Two strictly correlated electrons in a Gaussian dot with a dome-shaped core

In the continuous plane, two electrons have a density ρ that is the sum of a part ∝ √(1 − r²/4) for r < 2, holding 0.8, and a part ∝ exp(−r²/9), holding 1.2. Pairs at distance d repel with w = 1/d. V is the least mean repulsion of any plan, a joint distribution of the two positions with density ρ.

Bounds on the repulsion are rounded outwards (lower ones down, upper ones up). Gaps come from the printed numbers.

The distance is at most r₁ + r₂, with equality on opposite sides of the centre. Its mean is therefore at most ∫rρ ≈ 0.8·1.178 + 1.2·2.659 ≈ 4.133, and as w is falling and convex, V ≥ w(∫rρ) ≥ 0.241. Placing the second electron at −r₁ gives V ≤ ∫ρ/(4r) ≤ 0.413. Convexity also makes it best to match small radii with large ones, since swapping partners brings two distances closer together whenever one pair has both larger radii. With N(r) the mean number within r, the optimal plan has N(r₁) = t and N(r₂) = 2 − t, for t uniform in (0, 1). The two radii meet at r = 1.69.

To bound its energy, cut t into K equal slices. Since w is convex, a pair's mean repulsion in a slice is at least w at its mean distance (Jensen), and at most the chord of w there, drawn across all distances that the positions' ranges allow (w at the least, if they are unbounded). For K = 5, with the chords from unrounded radii:
t | inner radius | outer radius | mean distance | repulsion ≥ | ≤
0 to 0.2 | 0 to 0.689 | 4.02 to ∞ | 0.4569 + 4.947 | 0.1850 | 0.2491
0.2 to 0.4 | 0.689 to 0.991 | 3.14 to 4.02 | 0.8476 + 3.548 | 0.2275 | 0.2316
0.4 to 0.6 | 0.991 to 1.24 | 2.50 to 3.14 | 1.117 + 2.812 | 0.2545 | 0.2579
0.6 to 0.8 | 1.24 to 1.46 | 1.94 to 2.50 | 1.351 + 2.205 | 0.2812 | 0.2846
0.8 to 1 | 1.46 to 1.69 | 1.69 to 1.94 | 1.57 + 1.81 | 0.2958 | 0.2973

Averaging over the slices, with the last upper bound standing for V in gap/V:
K | V ≥ | V ≤ | gap/V | time
1 | 0.241 | 0.594 | 142% | <0.01 s
2 | 0.247 | 0.328 | 32% | <0.01 s
5 | 0.24880 | 0.26410 | 6.1% | 0.01 s
20 | 0.24935 | 0.25105 | 0.68% | 0.04 s
100 | 0.249433 | 0.249602 | 0.068% | 0.2 s
500 | 0.2494411 | 0.2494616 | 0.0082% | 0.7 s

The dual certificate is the Kantorovich potential u, with u′(r) = w′(r + f), where f is the partner's radius, and u(∞) = 0. Then u(r₁) + u(r₂) − w(d) is greatest on the plan, where it equals 0.476, so V = ∫ρu − 0.476. Uncertified values:
r | N(r) | f | w(r + f) | u(r) | u(f)
0.15 | 0.010 | 6.58 | 0.149 | 0.474 | 0.151
0.34 | 0.050 | 5.35 | 0.176 | 0.469 | 0.183
0.59 | 0.148 | 4.34 | 0.203 | 0.460 | 0.219
0.85 | 0.299 | 3.54 | 0.228 | 0.448 | 0.257
1.1 | 0.485 | 2.86 | 0.253 | 0.433 | 0.296
1.2 | 0.568 | 2.595 | 0.264 | 0.426 | 0.313
1.4 | 0.743 | 2.076 | 0.288 | 0.411 | 0.353
1.6 | 0.924 | 1.774 | 0.296 | 0.394 | 0.379
1.7 | 1.013 | 1.67 | 0.297 | 0.385 | 0.388
2.2 | 1.299 | 1.3525 | 0.281 | 0.343 | 0.415
3.1 | 1.587 | 1.01 | 0.243 | 0.281 | 0.439
4.3 | 1.846 | 0.602 | 0.204 | 0.221 | 0.459